Thermal correlation of the spin-½ XYZ model on the square–octagon lattice at T = 30

The infinite square–octagon lattice has sites A, B, C and D in each cell (x,y). The bonds are A–B, A–C, A–D(0,−1), B–C(−1,0), B–D, C–D and their translates, where a bare letter means cell 0. Each site has Pauli matrices X, Y, Z, and H is the sum of −XᵢXⱼ + 2 YᵢYⱼ − 4 ZᵢZⱼ over bonds. Bound ⟨Z₁Z₂⟩, where spin 1 is on A and spin 2 is on B, in any equilibrium state at temperature T = 30 that has all of H's symmetries.

Bounds are rounded outwards (lower ones down, upper ones up), unless marked "about". Gaps come from the printed numbers.

In equilibrium no local operator a can lower the free energy, which gives the energy–entropy balance ⟨a†[H,a]⟩/T ≥ ⟨a†a⟩ ln(⟨a†a⟩/⟨aa†⟩). The right side is convex, and so at least its tangent (1 + t)⟨a†a⟩ − c⟨aa†⟩ whenever c ≥ eᵗ.

Number the nearby sites 3 = C, 4 = D(0,−1), 5 = C(−1,0), 6 = D. Then [H, X₁] = −4iZ₁Y₂ − 8iY₁Z₂ − 4iZ₁Y₃ − 8iY₁Z₃ − 4iZ₁Y₄ − 8iY₁Z₄ and [H, Z₁] = 2iY₁X₂ + 4iX₁Y₂ + 2iY₁X₃ + 4iX₁Y₃ + 2iY₁X₄ + 4iX₁Y₄, and so on. Symmetry, with complex conjugation, reduces the averages needed below to m₁ = ⟨Z₁Z₂⟩, m₂ = ⟨X₁X₂⟩, m₃ = ⟨Y₁Y₂⟩, m₄ = ⟨Y₁Y₄⟩, m₅ = ⟨Z₁Z₄⟩, m₆ = ⟨Z₂Z₄⟩, m₇ = ⟨Z₂Z₃⟩, m₈ = ⟨X₁X₄⟩, m₉ = ⟨Y₂Y₄⟩, m₁₀ = ⟨Y₂Y₃⟩, m₁₁ = ⟨X₂X₄⟩ and m₁₂ = ⟨X₂X₃⟩. Each inequality is scaled to whole numbers.

For a lower bound:
a = −iY₂ − Z₁X₂ has ⟨a†a⟩ = 2 − 2m₁, ⟨aa†⟩ = 2 + 2m₁ and ⟨a†[H,a]⟩ = −16 + 32m₁ + 8m₂ − 4m₃ − 8m₄ + 16m₅ − 16m₆ − 16m₇ + 4m₈, and with t = 1/4, c = 9/7 gives −97 + 1289m₁ + 56m₂ − 28m₃ − 56m₄ + 112m₅ − 112m₆ − 112m₇ + 28m₈ ≥ 0.
The positive operator (1 + Z₂Z₃)(1 + Z₁Z₃) gives 1 + 2m₁ + m₇ ≥ 0.
The positive operator (1 + Z₂Z₄)(1 − Z₁Z₄) gives 1 − m₁ − m₅ + m₆ ≥ 0.
Added with weights 1, 99, 99, these make 101 + 1388m₁ + 56m₂ − 28m₃ − 56m₄ + 13m₅ − 13m₆ − 13m₇ + 28m₈ ≥ 0. As no m exceeds 1 in size, m₁ ≥ −77/347, about −0.222.

For an upper bound:
a = X₂ + X₁ − iY₁Z₂ − iZ₁Y₂ has ⟨a†a⟩ = 4 + 4m₁ + 4m₂ − 4m₃, ⟨aa†⟩ = 4 − 4m₁ + 4m₂ + 4m₃ and ⟨a†[H,a]⟩ = 48 + 80m₁ + 56m₂ − 64m₃ − 16m₄ + 32m₅ + 32m₆ + 32m₇ + 8m₈ + 16m₉ + 16m₁₀ + 8m₁₁ + 8m₁₂, and with t = 1, c = 11/4 gives 69 − 245m₁ + 73m₂ + 253m₃ − 8m₄ + 16m₅ + 16m₆ + 16m₇ + 4m₈ + 8m₉ + 8m₁₀ + 4m₁₁ + 4m₁₂ ≥ 0.
a = −iY₂ + X₁Z₂ − iY₁ + Z₁X₂ has ⟨a†a⟩ = 4 + 4m₁ − 4m₂ + 4m₃, ⟨aa†⟩ = 4 − 4m₁ + 4m₂ + 4m₃ and ⟨a†[H,a]⟩ = 24 + 56m₁ − 16m₂ + 8m₃ − 16m₄ + 32m₅ + 32m₆ + 32m₇ + 8m₈ − 16m₉ − 16m₁₀ − 8m₁₁ − 8m₁₂, and with t = 1, c = 11/4 gives 57 − 257m₁ + 277m₂ + 49m₃ − 8m₄ + 16m₅ + 16m₆ + 16m₇ + 4m₈ − 8m₉ − 8m₁₀ − 4m₁₁ − 4m₁₂ ≥ 0.
a = −iY₂ − X₁Z₂ + iY₁ + Z₁X₂ has ⟨a†a⟩ = 4 + 4m₁ + 4m₂ − 4m₃, ⟨aa†⟩ = 4 − 4m₁ − 4m₂ − 4m₃ and ⟨a†[H,a]⟩ = 40 + 72m₁ + 48m₂ − 56m₃ − 16m₄ + 32m₅ + 32m₆ + 32m₇ + 8m₈ + 16m₉ + 16m₁₀ + 8m₁₁ + 8m₁₂, and with t = 1, c = 11/4 gives 65 − 249m₁ − 261m₂ − 73m₃ − 8m₄ + 16m₅ + 16m₆ + 16m₇ + 4m₈ + 8m₉ + 8m₁₀ + 4m₁₁ + 4m₁₂ ≥ 0.
The positive operator (1 − Z₂Z₄)(1 − Z₁Z₄) gives 1 + m₁ − m₅ − m₆ ≥ 0.
Added with weights 3, 23, 25, 799, these make 3942 − 12072m₁ + 65m₂ + 61m₃ − 408m₄ + 17m₅ + 17m₆ + 816m₇ + 204m₈ + 40m₉ + 40m₁₀ + 20m₁₁ + 20m₁₂ ≥ 0. As no m exceeds 1 in size, m₁ ≤ 2825/6036, about 0.468.

Imposing this for every a on k connected sites, at 12 equally spaced t up to ±0.55, with stationarity and positive density matrices on k + 1 sites, is a semidefinite program. Gaps are relative to a 14-site cluster's uncertified 0.14.
k | shapes of k sites | unknown averages | m₁ ≥ | m₁ ≤ | gap | time
1 | 1 | 6 | −0.717 | 1.000 | 1226% | 0.07 s
2 | 2 | 12 | 0.051 | 0.266 | 154% | 0.2 s
3 | 2 | 114 | 0.091 | 0.197 | 76% | 2 s

At k = 3, the range is [−1.000, 1.000] without the balance inequalities, [0.090, 0.496] with only the negative t, [0.082, 0.198] with only the positive t, and [0.090, 0.205] with four t up to ±0.45. Leaving out stationarity changes neither end by as much as 0.001. At other temperatures, with the t spaced to suit, it is [0.030, 0.037] at T = 120, [0.056, 0.080] at T = 60, [0.106, 0.555] at T = 15 and [0.048, 0.967] at T = 15/2.